How much charge puts NaHe¹²⁺'s 5gγ level at −3.125?

An electron in ℝ³ has H = −½Δ − λ(11/r_A + 2/r_B) in atomic units, with A and B fixed 0.6 apart. 5gγ is the lowest level with axial angular momentum 4. We enclose the coupling λ at which its energy is −3.125.

Bounds are rounded outwards (lower ones down, upper ones up), and the denominator ⟨P·WP⟩ is rounded down. Gaps come from the printed bounds.

Put ξ = (r_A+r_B)/0.6, η = (r_B−r_A)/0.6 and ψ = (x+iy)⁴e^(−0.75ξ)P(ξ,η), with AB along z. Times 2r_Ar_B, the equation becomes LP = λWP, with W = 7.8ξ + 5.4η ≥ 2.4 and
LP = −(ξ²−1)(P_ξξ − 1.5P_ξ) − 10ξ(P_ξ − 0.75P) − (1−η²)(P_ηη − 0.5625P) + 10ηP_η.
L is symmetric for the weight [(ξ²−1)(1−η²)]⁴e^(−1.5ξ), under which ξ and η are independent, with ⟨ξ⟩ = 13317/2147, ⟨ξ²⟩ = 90927/2147, ⟨η²⟩ = 1/11, ⟨η⁴⟩ = 3/143, ⟨η⁶⟩ = 1/143 and ⟨η⁸⟩ = 7/2431.

λ is the lowest eigenvalue of this problem, and Temple's bound needs a floor ρ under the second. The values of 1/λ are the eigenvalues of the attraction relative to −½Δ + 3.125. For one charge Z they are (2/5)Z times 1/5 (once), 1/6, 1/7, …, from hydrogen's levels at m = 4. By Weyl's inequality, the sum's second is at most A's second plus B's first. So 1/λ₂ ≤ (22/5)(1/6) + (4/5)(1/5), and ρ = 75/67 will do. Adding the two top ones already gives λ ≥ 25/26.

L acts as
L(1) = 0.5625 + 7.5ξ − 0.5625η²,
L(η) = 10.5625η + 7.5ξη − 0.5625η³,
L(η²) = −2 + 22.5625η² + 7.5ξη² − 0.5625η⁴,
so P = 8 + 4η + η² has LP = 2.5 + 60ξ + 42.25η + 30ξη + 18.0625η² + 7.5ξη² − 2.25η³ − 0.5625η⁴ and WP = 62.4ξ + 43.2η + 31.2ξη + 21.6η² + 7.8ξη² + 5.4η³.
Then ⟨P·LP⟩/⟨P·WP⟩ ≈ 3162.377/3270.424, the mean, is between 0.96696 and 0.96697, so λ ≤ 0.96697. The residual f = LP − 0.97WP is
2.5 − 0.528ξ + 0.346η − 0.264ξη − 2.8895η² − 0.066ξη² − 7.488η³ − 0.5625η⁴.
Averaged over η, f² is about 5.371 − 2.305ξ + 0.2915ξ², and its exact coefficients give ⟨f²⟩ ≤ 3.42. The variance is at most ⟨f²/W⟩/⟨P·WP⟩, and W ≥ 2.4 puts that under 3.42/(2.4×3270.424) ≤ 0.000436. Temple's bound, mean − variance/(ρ − mean), is λ ≥ 0.96696 − 0.000436/(75/67 − 0.96697) ≥ 0.9640.

Goerisch's device recovers what W ≥ 2.4 wastes: for any polynomial w, ⟨f²/W⟩ ≤ 2⟨fw⟩ − ⟨Ww²⟩ + ⟨(f−Ww)²⟩/2.4. From 1.43 at w = 0, the best w of degrees (0,1) in ξ and η gives 0.344 (λ ≥ 0.96626), (1,2) gives 0.132 (λ ≥ 0.96669), (1,4) gives 0.0895 (λ ≥ 0.96678), (2,6) gives 0.0648 (λ ≥ 0.96683) and (4,8) gives 0.0582 (λ ≥ 0.96684).

At w = 0, dropping any term but the 8 from 8 + 4η + η² leaves [0.816, 0.973] without 4η and [0.9578, 0.9671] without η².

Lehmann's method maximizes Temple's bound over all P of given degrees in ξ and η, still with ρ = 75/67. The small w has the same degrees as P, and the large w, which the gap refers to, one more in ξ and two more in η. Each row raises whichever degree turns out to help more.
degrees | λ ≥ (small w) | λ ≥ (large w) | λ ≤ | gap/λ | time
(0,0) | 0.824 | 0.961 | 0.973 | 1.2% | 1 ms
(0,1) | 0.96155 | 0.96652 | 0.96707 | 0.057% | 2 ms
(0,2) | 0.966478 | 0.966862 | 0.966945 | 0.0086% | 3 ms
(1,2) | 0.966807 | 0.966909 | 0.966931 | 0.0023% | 7 ms
(2,2) | 0.966847 | 0.966919 | 0.966931 | 0.0012% | 20 ms
(2,3) | 0.9669171 | 0.9669252 | 0.9669287 | 0.00036% | 30 ms
(3,3) | 0.9669248 | 0.9669274 | 0.9669286 | 0.00012% | 50 ms
(4,3) | 0.96692675 | 0.96692811 | 0.96692849 | 3.9×10⁻⁵% | 90 ms
(5,3) | 0.96692727 | 0.96692830 | 0.96692849 | 2.0×10⁻⁵% | 0.1 s

By scaling, charges 11 and 2 at the distance 0.6λ have the energy (−3.125)/λ². By the virial theorem, distance times energy falls as they part, so NaHe¹²⁺ at 0.6 has 5gγ below (−3.125)/0.966929 ≤ −3.231.